A ground-state mean from energy bounds: the Ising model in a tilted field on an infinite decorated chain of three sites per cell

Each site has a spin ½ with Pauli matrices X, Y, Z, and a string is a product of these. H is the sum of h over all shifts of the site numbers by multiples of 3. Its ground-state energy is e₀ for each copy of h. Enclose ⟨O⟩ in any ground state that those shifts leave unchanged, for
  (a) h = −Z₁Z₂ − 3Z₂Z₃ − Z₃Z₅ − 2Z₃Z₆ − 3X₁ − 3X₂ − X₃ − Z₁ − Z₂ − Z₃
    O = X₁ + X₂ + X₃
  (b) h = −4Z₁Z₂ − 3Z₂Z₃ − 2Z₃Z₅ − 2Z₃Z₆ − 5X₁ − 3X₂ − 3X₃ − Z₁ − 2Z₂ − Z₃
    O = Z₃Z₆
  (c) h = −Z₁Z₂ − Z₂Z₃ − Z₃Z₅ − Z₃Z₆ − 2X₁ − 2X₂ − 2X₃ − Z₁ − Z₂ − Z₃
    O = X₁ + X₂ + X₃

Bounds are rounded outwards (lower ones down, upper ones up). Percentages come from the rounded numbers as printed.

(a) For an upper bound, take these blocks side by side (unnormalized, with Z = 1 on ↑), repeated every three sites:
  2|↑⟩ + |↓⟩ on site 1, with ⟨X₁⟩ = 4/5, ⟨Z₁⟩ = 3/5
  4|↑↑⟩ + |↓↑⟩ on sites 2 and 3, with ⟨X₂⟩ = 8/17, ⟨Z₂⟩ = ⟨Z₂Z₃⟩ = 15/17, ⟨X₃⟩ = 0, ⟨Z₃⟩ = 1
A term's mean is the product of its parts' means in the blocks. This gives ⟨h⟩ = −(3/5)·(15/17) − 3·(15/17) − 15/17 − 2 − 3·(4/5) − 3·(8/17) − 3/5 − 15/17 − 1 = −210/17 ≤ −12.3529.

From here on, consider only states that H's shifts leave unchanged, so that a string and its shifts have the same mean. If K = h + λO has ⟨K⟩ ≥ L in every such state, then in a ground state λ⟨O⟩ is at least L minus the trial energy.

For λ = 1, K = −Z₁Z₂ − 3Z₂Z₃ − Z₃Z₅ − 2Z₃Z₆ − 2X₁ − 2X₂ − Z₁ − Z₂ − Z₃. On any set of mutually anticommuting strings P, Σ⟨P⟩² ≤ 1, because the operator Σ⟨P⟩P has the mean Σ⟨P⟩² and squares to that same number. These inequalities can be added with weights. The weighted sets
  4 × {X₁, Z₁}
  3 × {X₂, Z₂}
  4 × {Z₁Z₂, X₁}
  3 × {Z₃}
  9 × {Z₂Z₃, X₂}
  3 × {Z₃Z₅, X₅}
  6 × {Z₃Z₆}
add up to 4⟨Z₁Z₂⟩² + 9⟨Z₂Z₃⟩² + 3⟨Z₃Z₅⟩² + 6⟨Z₃Z₆⟩² + 8⟨X₁⟩² + 15⟨X₂⟩² + 4⟨Z₁⟩² + 3⟨Z₂⟩² + 3⟨Z₃⟩² ≤ 32. By Cauchy–Schwarz, with each squared coupling divided by its coefficient in that sum,
  ⟨K⟩² ≤ 32·(1/4 + 9/9 + 1/3 + 4/6 + 4/8 + 4/15 + 1/4 + 1/3 + 1/3) = 1888/15,
so ⟨O⟩ ≥ (−√(1888/15) + 12.3529) ≥ 1.133.

For λ = −3/2, K = −Z₁Z₂ − 3Z₂Z₃ − Z₃Z₅ − 2Z₃Z₆ − (9/2)X₁ − (9/2)X₂ − (5/2)X₃ − Z₁ − Z₂ − Z₃. The weighted sets
  2 × {X₁, Z₁}
  1 × {X₂, Z₂}
  2 × {Z₁Z₂, X₁}
  1 × {X₃, Z₃}
  3 × {Z₂Z₃, X₂}
  1 × {Z₃Z₅, X₅}
  2 × {Z₃Z₆, X₃}
add up to 2⟨Z₁Z₂⟩² + 3⟨Z₂Z₃⟩² + ⟨Z₃Z₅⟩² + 2⟨Z₃Z₆⟩² + 4⟨X₁⟩² + 5⟨X₂⟩² + 3⟨X₃⟩² + 2⟨Z₁⟩² + ⟨Z₂⟩² + ⟨Z₃⟩² ≤ 12. By Cauchy–Schwarz,
  ⟨K⟩² ≤ 12·(1/2 + 9/3 + 1 + 4/2 + (81/4)/4 + (81/4)/5 + (25/4)/3 + 1/2 + 1 + 1) = 4847/20,
so ⟨O⟩ ≤ (√(4847/20) − 12.3529)/(3/2) ≤ 2.144.

Hence 1.133 ≤ ⟨O⟩ ≤ 2.144, which is 17% of [−3, 3]. Numerically (uncertified, on a ring of 12 sites) ⟨O⟩ ≈ 1.454.

(b) For an upper bound, take these blocks side by side, repeated every three sites:
  7|↑↑⟩ + |↑↓⟩ + 3|↓↑⟩ + |↓↓⟩ on sites 1 and 2, with ⟨X₁⟩ = 11/15, ⟨Z₁⟩ = ⟨Z₁Z₂⟩ = 2/3, ⟨X₂⟩ = 1/3, ⟨Z₂⟩ = 14/15
  6|↑⟩ + |↓⟩ on site 3, with ⟨X₃⟩ = 12/37, ⟨Z₃⟩ = 35/37
This gives ⟨h⟩ = −4·(2/3) − 3·(14/15)·(35/37) − 2·(35/37)·(14/15) − 2·(35/37)·(35/37) − 5·(11/15) − 3·(1/3) − 3·(12/37) − 2/3 − 2·(14/15) − 35/37 ≤ −17.9896.

For λ = 2, K = −4Z₁Z₂ − 3Z₂Z₃ − 2Z₃Z₅ − 5X₁ − 3X₂ − 3X₃ − Z₁ − 2Z₂ − Z₃. The weighted sets
  1 × {X₁, Z₁}
  2 × {X₂, Z₂}
  5 × {Z₁Z₂, X₁}
  1 × {X₃, Z₃}
  2 × {Z₂Z₃, X₂}
  1 × {Z₂Z₃, X₃}
  2 × {Z₃Z₅, X₃}
add up to 5⟨Z₁Z₂⟩² + 3⟨Z₂Z₃⟩² + 2⟨Z₃Z₅⟩² + 6⟨X₁⟩² + 4⟨X₂⟩² + 4⟨X₃⟩² + ⟨Z₁⟩² + 2⟨Z₂⟩² + ⟨Z₃⟩² ≤ 14. By Cauchy–Schwarz,
  ⟨K⟩² ≤ 14·(16/5 + 9/3 + 4/2 + 25/6 + 9/4 + 9/4 + 1 + 4/2 + 1) = 4382/15,
so ⟨O⟩ ≥ (−√(4382/15) + 17.9896)/2 ≥ 0.448.

From above we keep the trivial ⟨O⟩ ≤ 1.

Hence 0.448 ≤ ⟨O⟩ ≤ 1.000, which is 28% of [−1, 1]. Numerically ⟨O⟩ ≈ 0.907.

(c) For an upper bound, take these blocks side by side, repeated every three sites:
  7|↑↑⟩ + 2|↑↓⟩ + 3|↓↑⟩ + |↓↓⟩ on sites 1 and 2, with ⟨X₁⟩ = 46/63, ⟨Z₁⟩ = 43/63, ⟨X₂⟩ = 34/63, ⟨Z₂⟩ = 53/63, ⟨Z₁Z₂⟩ = 37/63
  5|↑⟩ + |↓⟩ on site 3, with ⟨X₃⟩ = 5/13, ⟨Z₃⟩ = 12/13
This gives ⟨h⟩ = −37/63 − (53/63)·(12/13) − (12/13)·(53/63) − (12/13)·(12/13) − 2·(46/63) − 2·(34/63) − 2·(5/13) − 43/63 − 53/63 − 12/13 ≤ −8.7482.

For λ = 1, K = −Z₁Z₂ − Z₂Z₃ − Z₃Z₅ − Z₃Z₆ − X₁ − X₂ − X₃ − Z₁ − Z₂ − Z₃. The weighted sets
  2 × {X₁, Z₁}
  2 × {X₂, Z₂}
  2 × {Z₁Z₂, X₁}
  2 × {X₃, Z₃}
  2 × {Z₂Z₃, X₂}
  1 × {Z₃Z₅, X₃}
  1 × {Z₃Z₅, X₅}
  2 × {Z₃Z₆, X₃}
add up to 2⟨Z₁Z₂⟩² + 2⟨Z₂Z₃⟩² + 2⟨Z₃Z₅⟩² + 2⟨Z₃Z₆⟩² + 4⟨X₁⟩² + 5⟨X₂⟩² + 5⟨X₃⟩² + 2⟨Z₁⟩² + 2⟨Z₂⟩² + 2⟨Z₃⟩² ≤ 14. By Cauchy–Schwarz,
  ⟨K⟩² ≤ 14·(1/2 + 1/2 + 1/2 + 1/2 + 1/4 + 1/5 + 1/5 + 1/2 + 1/2 + 1/2) = 581/10,
so ⟨O⟩ ≥ (−√(581/10) + 8.7482) ≥ 1.125.

For λ = −2, K = −Z₁Z₂ − Z₂Z₃ − Z₃Z₅ − Z₃Z₆ − 4X₁ − 4X₂ − 4X₃ − Z₁ − Z₂ − Z₃. The weighted sets
  5 × {X₁, Z₁}
  4 × {X₂, Z₂}
  5 × {Z₁Z₂, X₁}
  4 × {X₃, Z₃}
  4 × {Z₂Z₃, X₂}
  2 × {Z₃Z₅, X₃}
  2 × {Z₃Z₅, X₅}
  4 × {Z₃Z₆, X₃}
add up to 5⟨Z₁Z₂⟩² + 4⟨Z₂Z₃⟩² + 4⟨Z₃Z₅⟩² + 4⟨Z₃Z₆⟩² + 10⟨X₁⟩² + 10⟨X₂⟩² + 10⟨X₃⟩² + 5⟨Z₁⟩² + 4⟨Z₂⟩² + 4⟨Z₃⟩² ≤ 30. By Cauchy–Schwarz,
  ⟨K⟩² ≤ 30·(1/5 + 1/4 + 1/4 + 1/4 + 16/10 + 16/10 + 16/10 + 1/5 + 1/4 + 1/4) = 387/2,
so ⟨O⟩ ≤ (√(387/2) − 8.7482)/2 ≤ 2.582.

Hence 1.125 ≤ ⟨O⟩ ≤ 2.582, which is 24% of [−3, 3]. Numerically ⟨O⟩ ≈ 1.656.